The order of the low levels of BeH₃⁵⁺ (line with spacings R, 2R and R, R = 1.25 bohr)

Two electrons move in the continuum around fixed nuclei: Be, H(1), H(2) and H(3) lie on a line in that order, with spacings R, 2R and R, where R = 1.25. In atomic units Ĥ = h₁ + h₂ + 1/r₁₂, with h = −∇²/2 − 4/r_Be − 1/r_H(1) − 1/r_H(2) − 1/r_H(3). Energies omit the nuclear repulsion, 1/1.25 + 4/1.25 + 1/2.5 + 1/3.75 + 4/3.75 + 4/5 ≈ 6.533. The point group is C∞v, of whose rotations about the z axis only multiples of 45° are used to sort the states. Levels are numbered 1¹Σ⁺, 2¹Σ⁺, … in each sector. How much of their order can be proved?

Bounds are rounded outwards (lower ones down, upper ones up). Gaps come from the printed numbers.

The states of h below −1.07 are counted by the eigenvalues above 1 of its Birman–Schwinger kernel. Expanding that in 2024 Sturmians, with a bound on the rest, shows that eigenvalue number 32 is at most 0.986, so there are only 31: 11×σ + 6×π + 3×δ + φ. Gaussian orbitals |i⟩ approximate those, and 2×π + 5×σ + δ more allow for correlation. Bounds on their residuals prove h ≥ Σ eᵢ|i⟩⟨i| − 1.07(1 − P), where P projects on all 42. These are the main ones used below, with their radius about the centre of charge, their mean inverse distance from each kind of centre (which shows where they sit) and their e:

orbital | √⟨r²⟩ | ⟨1/r_Be⟩ | ⟨1/r_H(1)⟩ | ⟨1/r_H(2)⟩ | ⟨1/r_H(3)⟩ | e
1σ | 1.48 | 4.00 | 0.81 | 0.27 | 0.20 | −9.285
2σ | 1.09 | 1.02 | 1.52 | 0.36 | 0.25 | −3.862
1π | 1.78 | 1.04 | 0.71 | 0.27 | 0.21 | −3.140
3σ | 2.38 | 1.05 | 0.51 | 0.23 | 0.18 | −2.897
4σ | 2.6 | 0.32 | 0.43 | 1.16 | 0.79 | −2.689
5σ | 2.4 | 0.56 | 0.65 | 0.58 | 0.63 | −2.159
2π | 2.2 | 0.52 | 0.58 | 0.39 | 0.28 | −2.009

Without repulsion a configuration has its bare energy, the sum of its e. A state with an electron outside P is only known to lie above −9.285 − 1.07 = −10.355, a ceiling on every bound from these orbitals. Bazley's projection restores part of the repulsion: by Cauchy–Schwarz, 1/r₁₂ is at least the operator that is (Q r₁₂ Q)⁻¹ on a set Q of configurations and 0 elsewhere, so that replacement lowers every level. Here Q holds all 1764 products, and the true Ĥ in the same space gives upper bounds (31 s). Each gap is relative to the level's distance below the one-electron ion at −9.272.

level | leading configuration (uncertified) | its bare energy | lower | upper | gap
1¹Σ⁺ | (1σ)² 98% | −9.285 − 9.285 = −18.570 | −16.436 | −16.191 | 3.5%
1³Σ⁺ | 1σ 2σ 96% | −9.285 − 3.862 = −13.147 | −12.339 | −12.312 | 0.89%
2¹Σ⁺ | 1σ 2σ 92% | −9.285 − 3.862 = −13.147 | −12.249 | −12.197 | 1.8%
2³Σ⁺ | 1σ 4σ 95% | −9.285 − 2.689 = −11.974 | −11.689 | −11.670 | 0.79%
3¹Σ⁺ | 1σ 4σ 92% | −9.285 − 2.689 = −11.974 | −11.682 | −11.660 | 0.92%
1³Π | 1σ 1π 95% | −9.285 − 3.140 = −12.425 | −11.568 | −11.537 | 1.4%
1¹Π | 1σ 1π 91% | −9.285 − 3.140 = −12.425 | −11.502 | −11.456 | 2.1%
3³Σ⁺ | 1σ 3σ 95% | −9.285 − 2.897 = −12.182 | −11.404 | −11.371 | 1.6%
4¹Σ⁺ | 1σ 3σ 89% | −9.285 − 2.897 = −12.182 | −11.324 | −11.256 | 3.4%
4³Σ⁺ | 1σ 5σ 80% | −9.285 − 2.159 = −11.444 | −11.010 | −10.984 | 1.5%
5¹Σ⁺ | 1σ 5σ 75% | −9.285 − 2.159 = −11.444 | −10.984 | −10.946 | 2.3%
2³Π | 1σ 2π 83% | −9.285 − 2.009 = −11.294 | −10.852 | −10.829 | 1.5%
2¹Π | 1σ 2π 78% | −9.285 − 2.009 = −11.294 | −10.840 | −10.814 | 1.7%

The same calculation puts every other level at −10.727 or above, so exactly 5·1 + 2·2 + 4·3 + 2·6 = 33 states lie lower, counting each level's spin and spatial degeneracy. The proved order is 1¹Σ⁺ < 1³Σ⁺ < 2¹Σ⁺ < {2³Σ⁺, 3¹Σ⁺} < 1³Π < 1¹Π < 3³Σ⁺ < 4¹Σ⁺ < {4³Σ⁺, 5¹Σ⁺} < {2³Π, 2¹Π}, with overlapping enclosures in braces. Repulsion puts 3¹Σ⁺ below 1¹Π, although 1σ 4σ starts 0.451 above 1σ 1π.

Separate Temple–Lehmann bounds with correlated Gaussians narrow 1¹Σ⁺ to [−16.2059579, −16.2059439], 1³Σ⁺ to [−12.315582, −12.315229] and 1³Π to [−11.542642, −11.542015].

Where one configuration makes up at least half of both a triplet and a singlet of the same symmetry, the best of these enclosures test Hund's rule. The means are those of the pure configuration in each spin:

configuration | levels | ⟨r₁₂⟩ | ⟨1/r₁₂⟩ | singlet − triplet | lower level
1σ 2σ | 1³Σ⁺, 2¹Σ⁺ | 1.36, 1.30 | 0.865, 1.02 | [0.066229, 0.118582] | triplet
1σ 4σ | 2³Σ⁺, 3¹Σ⁺ | 3.76, 3.76 | 0.304, 0.318 | [−0.012, 0.029] | undecided
1σ 1π | 1³Π, 1¹Π | 1.28, 1.21 | 0.938, 1.09 | [0.040015, 0.086642] | triplet
1σ 3σ | 3³Σ⁺, 4¹Σ⁺ | 1.43, 1.39 | 0.838, 1.01 | [0.047, 0.148] | triplet
1σ 5σ | 4³Σ⁺, 5¹Σ⁺ | 2.93, 2.92 | 0.500, 0.555 | [0.000, 0.064] | undecided
1σ 2π | 2³Π, 2¹Π | 2.47, 2.46 | 0.501, 0.524 | [−0.011, 0.038] | undecided